Cutting a C₁₂H₁₂ hydrocarbon with one square into fragments: lower bounds in the Hubbard model

The molecule is C₁₂H₁₂, with the SMILES C=CC1=C(C=C)C(C=C)=C1C=C. Its 12 carbons, numbered in that order, have one π orbital each, and the 12 bonds are 1–2–3–4–5–6, 7–8–9, 10–11–12, 3–10, 4–7 and 7–10. The Hamiltonian is H = −t Σ hᵢⱼ + U Σ nᵢ↑nᵢ↓, where hᵢⱼ = Σσ (c†ᵢσ cⱼσ + h.c.) hops along a bond. Here t = 1 and U = 8, so energies are in units of t.

We bound E₀, the lowest energy of this finite lattice model with 12 π electrons, using interacting pieces of at most six atoms.

Bounds are rounded outwards (lower ones down, upper ones up). Gaps and percentages come from the printed numbers.

From above, the best determinant found, which breaks spin symmetry with |n↑ − n↓| up to 0.97, gives −2.924 and a Lanczos vector of spin 0 over 853,776 determinants gives E₀ ≤ −3.911, with a hopping energy of −7.31. For a lower bound, put xᵢ = nᵢ − 1 and qᵢ = xᵢ²/2. Since Σxᵢ = 0, the on-site terms equal 8Σqᵢ. If H is cut into pieces, E₀ is at least the sum of their lowest eigenvalues, each taken over all electron numbers N and spins S (Anderson's bound).

Start with the connected triples. Each term is shared equally among those of the 16 pieces that contain it. Like pieces share a row.

piece | how many | N, S | energy ≥
−h₁₂ − (1/3)h₂₃ + 8q₁ + (8/3)q₂ + q₃ | 4 | 3, 1/2 | −0.72798
−(1/3)h₂₃ − (1/4)h₃₄ + (8/3)q₂ + q₃ + q₄ | 8 | 3, 1/2 | −0.31356
−(1/4)(h₃₄ + h₄₇) + q₃ + q₄ + q₇ | 4 | 3, 1/2 | −0.30902

So E₀ ≥ −4×0.72798 − 8×0.31356 − 4×0.30902 = −6.65648. The pieces' ground states disagree: ⟨h₂₃⟩ is 0.43 in {1, 2, 3} but 0.87 in {2, 3, 10} (the symmetry-averaged trial state has 0.46), and ⟨q₃⟩ is 0.016 in {1, 2, 3} but 0.100 in {3, 4, 10} (the trial state has 0.044). Moving a little of a term to the piece where it contributes the higher energy raises the sum.

The next table tunes the shares, then adds a free-electron piece that spans the whole graph (its minimum is −Σ|one-electron levels|), and then lets overlapping pieces trade terms Sᵢ·Sⱼ, xᵢxⱼ and longer hops that cancel in the sum. A piece that lies inside a larger one is dropped. A linking piece is a bond that those rings miss, with its neighbours if that makes at most six.

pieces | how many | atoms in each | equal | tuned | free piece | trades | gap/hopping energy | seconds
bonds | 12 | 2 | −10.451 | −9.942 | −8.819 | −8.819 | 67% | 0.4
stars (an atom and its neighbours) | 8 | 3–4 | −5.825 | −4.619 | −4.619 | −4.535 | 8.5% | 0.9
connected triples | 16 | 3 | −6.657 | −5.450 | −5.450 | −5.373 | 20% | 1.1
squares with linking pieces | 5 | 4–5 | −4.984 | −4.356 | −4.356 | −4.281 | 5.1% | 1.9
connected sets of four | 25 | 4 | −6.537 | −4.618 | −4.618 | −4.441 | 7.3% | 3.8
bonds with all their neighbours | 8 | 5–6 | −5.777 | −4.259 | −4.259 | −4.165 | 3.5% | 11

For the bonds with all their neighbours, the three steps remove 81%, 0% and 5% of the equal shares' gap.

Here is a whole certificate on the bonds with all their neighbours, with the shares from the column “trades” rounded. One piece is left with no terms. Copies are images under the symmetries of H. A piece's slack is its mean in the symmetry-averaged trial state less its bound.

piece | copies | N, S | energy ≥ | slack
−h₁₂ − 0.86h₂₃ − 0.11(h₃₄ + h₃,₁₀) + 8q₁ + 7.88q₂ + 2.14q₃ + 0.06(q₄ + q₁₀) − 1.32x₂x₃ + 0.13(x₃x₄ + x₃x₁₀) − 0.1x₄x₁₀ − 0.08S₂·S₃ − 0.07(S₂·S₄ + S₂·S₁₀) − 0.01(S₃·S₄ + S₃·S₁₀) + 0.06S₄·S₁₀ | 4 | 5, 1/2 | −0.728 | 0.029
−0.07(h₂₃ + h₄₅) − 0.3h₃₄ − 0.2(h₃,₁₀ + h₄₇) − 0.08h₇,₁₀ + 0.06(q₂ + q₅) + 2.56(q₃ + q₄) + 0.31(q₇ + q₁₀) + 0.66(x₂x₃ + x₄x₅) + 0.13(x₂x₄ + x₃x₅) − 0.13(x₂x₁₀ + x₅x₇) + 0.21x₃x₄ + 0.05(x₃x₇ + x₄x₁₀) − 0.12(x₃x₁₀ + x₄x₇) − 0.23x₇x₁₀ + 0.04(S₂·S₃ + S₂·S₄ + S₃·S₅ + S₄·S₅) + 0.03(S₂·S₁₀ + S₃·S₄ + S₅·S₇) − 0.03(S₃·S₇ + S₄·S₁₀) − 0.01S₇·S₁₀ | 4 | 2, 0 or 10, 0 | −0.328 | 0.049

So E₀ ≥ −4×0.728 − 4×0.328 = −4.224. The slacks of all copies add up to 0.312, which is this certificate's gap up to rounding, and 63% of that lies in the piece on {2, 3, 4, 5, 7, 10} and its images. The best entry in the table of all the cuts gives −4.165 ≤ E₀ ≤ −3.911.